Ising model on the rhombohedral lattice of chains: how to share the energy among clusters

The infinite rhombohedral lattice of chains consists of the integer points (x, y, z) with x − y ≡ z mod 3, with metric R² = 10x² + 10xy + 10y² + z². Each site has a spin σ = ±1, and H = Σ J σᵢσⱼ − Σ h σᵢ, counting each pair once, with couplings labelled by symmetry class.

class | R² | example | pairs per site
1 | 9 | (0,0,0) to (0,0,3) | 1
2 | 11 | (0,0,0) to (1,0,1) | 3
3 | 14 | (0,0,0) to (0,1,2) | 3

Bound the ground-state energy per site, E₀, for (J₁, J₂, J₃, h) = (2, −1, 2, 5), (4, 3, 2, 6) and (6, 1, 4, 9).

With spatial averages M = ⟨σ⟩ and C = ⟨σᵢσⱼ⟩, the energy per site is E = J₁C₁ + 3J₂C₂ + 3J₃C₃ − hM. If a cluster's energy ε averages to E over its symmetry images, then E₀ ≥ min ε. Equal shares divide each coefficient by the number of such terms in the cluster. Optimized shares, from a linear program, move weight between terms that are congruent under the lattice's symmetries. Consistent marginals also allow differences of congruent products that are not in H, which average to zero too. Every bound is checked exactly on all states. The clusters need not be nested, and a site's letter also stands for its value.

sites | cluster | terms in M, C₁, C₂, C₃ | states up to symmetry
5 | a (1,0,−2), b (2,−1,0), c (0,0,0), d (1,1,0), e (1,0,1) | 5, 1, 3, 3 | 16
8 | a (0,1,−1), b (0,0,0), c (1,1,0), d (−1,2,0), e (1,0,1), f (−1,1,1), g (0,2,1), k (0,1,2) | 8, 1, 12, 6 | 46
9 | a (1,0,−2), b (2,−1,0), c (0,0,0), d (1,1,0), e (1,0,1), f (1,−1,2), g (2,0,2), k (0,1,2), l (1,0,4) | 9, 2, 6, 12 | 92
10 | a (1,0,−2), b (0,1,−1), c (0,0,0), d (1,1,0), e (1,0,1), f (0,1,2), g (0,0,3), k (1,1,3), l (1,0,4), m (0,1,5) | 10, 6, 11, 10 | 336
12 | a (0,1,−1), b (0,0,0), c (1,1,0), d (−1,2,0), e (1,0,1), f (−1,1,1), g (0,2,1), k (0,1,2), l (0,0,3), m (1,1,3), o (−1,2,3), p (0,1,5) | 12, 5, 15, 15 | 960

The 5-site cluster can be checked by hand. The table below lists its states up to symmetry, with their sums of the terms in M, C₁, C₂, C₃, and their energies.
For (2, −1, 2, 5), equal shares for (M, C₁, C₂, C₃) are (−1, 2, −1, 2), which gives ε₁ ≥ −14. Adding (3/2)e − (3/2)a, which averages to 0, gives ε₁′ ≥ −11.
For (4, 3, 2, 6), equal shares are (−6/5, 4, 3, 2), which gives ε₂ ≥ −61/5. Adding −(3/5)e + (1/5)(b + c + d), which averages to 0, gives ε₂′ ≥ −11.
For (6, 1, 4, 9), equal shares are (−9/5, 6, 1, 4), which gives ε₃ ≥ −102/5. Adding (27/10)e − (27/10)a, which averages to 0, gives ε₃′ ≥ −15.

abcde | sums of its terms | ε₁ | ε₁′ | 5ε₂ | 5ε₂′ | 5ε₃ | 5ε₃′
+++++ | 5, 1, 3, 3 | 0 | 0 | 65 | 65 | 60 | 60
++++− | 3, −1, −3, 3 | 4 | 1 | −53 | −47 | −12 | −39
+++−+ | 3, 1, 1, 1 | 0 | 0 | 27 | 25 | 28 | 28
+++−− | 1, −1, −1, 1 | 0 | −3 | −31 | −27 | −24 | −51
++−−+ | 1, 1, −1, −1 | 0 | 0 | −11 | −15 | −4 | −4
++−−− | −1, −1, 1, −1 | −4 | −7 | −9 | −7 | −36 | −63
+−−−+ | −1, 1, −3, −3 | 0 | 0 | −49 | −55 | −36 | −36
+−−−− | −3, −1, 3, −3 | −8 | −11 | 13 | 13 | −48 | −75
−++++ | 3, −1, 3, −3 | −14 | −11 | −23 | −23 | −102 | −75
−+++− | 1, 1, −3, −3 | −2 | −2 | −61 | −55 | −54 | −54
−++−+ | 1, −1, 1, −1 | −6 | −3 | −21 | −23 | −54 | −27
−++−− | −1, 1, −1, −1 | 2 | 2 | 1 | 5 | 14 | 14
−+−−+ | −1, −1, −1, 1 | 2 | 5 | −19 | −23 | −6 | 21
−+−−− | −3, 1, 1, 1 | 6 | 6 | 63 | 65 | 82 | 82
−−−−+ | −3, −1, −3, 3 | 10 | 13 | −17 | −23 | 42 | 69
−−−−− | −5, 1, 3, 3 | 10 | 10 | 125 | 125 | 150 | 150

For (2, −1, 2, 5), take σ = −1 only where z ≡ 0, 1 mod 5 (5-site cell). Its moments (M, C₁, C₂, C₃) are (1/5, −3/5, 1/5, −3/5), so E₀ ≤ −32/5. The table gives a lowest state of each cluster under equal shares, and its lower bounds. Gaps, in brackets, are relative to the ordering energy (a uniformly random configuration’s energy minus this one’s), 32/5. Consistent marginals gain nothing over optimized shares on these clusters.

sites | lowest state | equal | optimized
5 | −++++ | −14 (119%) | −11 (72%)
8 | ++++−−−− | −8 (25%) | −32/5
9 | −+++++++− | −70/9 (22%) | −32/5
10 | ++−−−++++− | −1312/165 (24%) | −32/5
12 | +++++++−−−−+ | −136/15 (42%) | −32/5

So E₀ = −32/5. On 5 sites equal shares pick −++++, which, averaged over the cluster's symmetries, gives ⟨a⟩ = −1 but ⟨e⟩ = 1, although these are congruent.

For (4, 3, 2, 6), take σ = −1 only where z ≡ 0 mod 2 (2-site cell). Its moments are (0, −1, −1, 1), so E₀ ≤ −7. Gaps, in brackets, are relative to the ordering energy, 7. Consistent marginals gain nothing over optimized shares on these clusters.

sites | lowest state | equal | optimized
5 | −+++− | −61/5 (74%) | −11 (57%)
8 | ++++−−−− | −10 (43%) | −7
9 | ++++−++++ | −35/3 (67%) | −25/3 (19%)
10 | ++−−+−++−+ | −1259/165 (9.0%) | −7
12 | +−−−+++−++++ | −9 (29%) | −7

So E₀ = −7. On 5 sites equal shares pick −+++−, which gives ⟨b⟩ = 1 but ⟨e⟩ = −1.

For (6, 1, 4, 9), take σ = −1 only where z ≡ 0, 1 mod 4 (4-site cell). Its moments are (0, 0, 0, −1), so E₀ ≤ −12. Gaps, in brackets, are relative to the ordering energy, 12. Consistent marginals gain nothing over optimized shares on these clusters.

sites | lowest state | equal | optimized
5 | −++++ | −102/5 (70%) | −15 (25%)
8 | ++++−−−− | −18 (50%) | −12
9 | ++++−−−−+ | −13 (8.3%) | −12
10 | ++−−−++++− | −802/55 (22%) | −12
12 | −++++++−−−−+ | −33/2 (38%) | −12

So E₀ = −12.

The linear programs for the two largest clusters took 0.2 s on 10 sites and 0.7 s on 12 sites.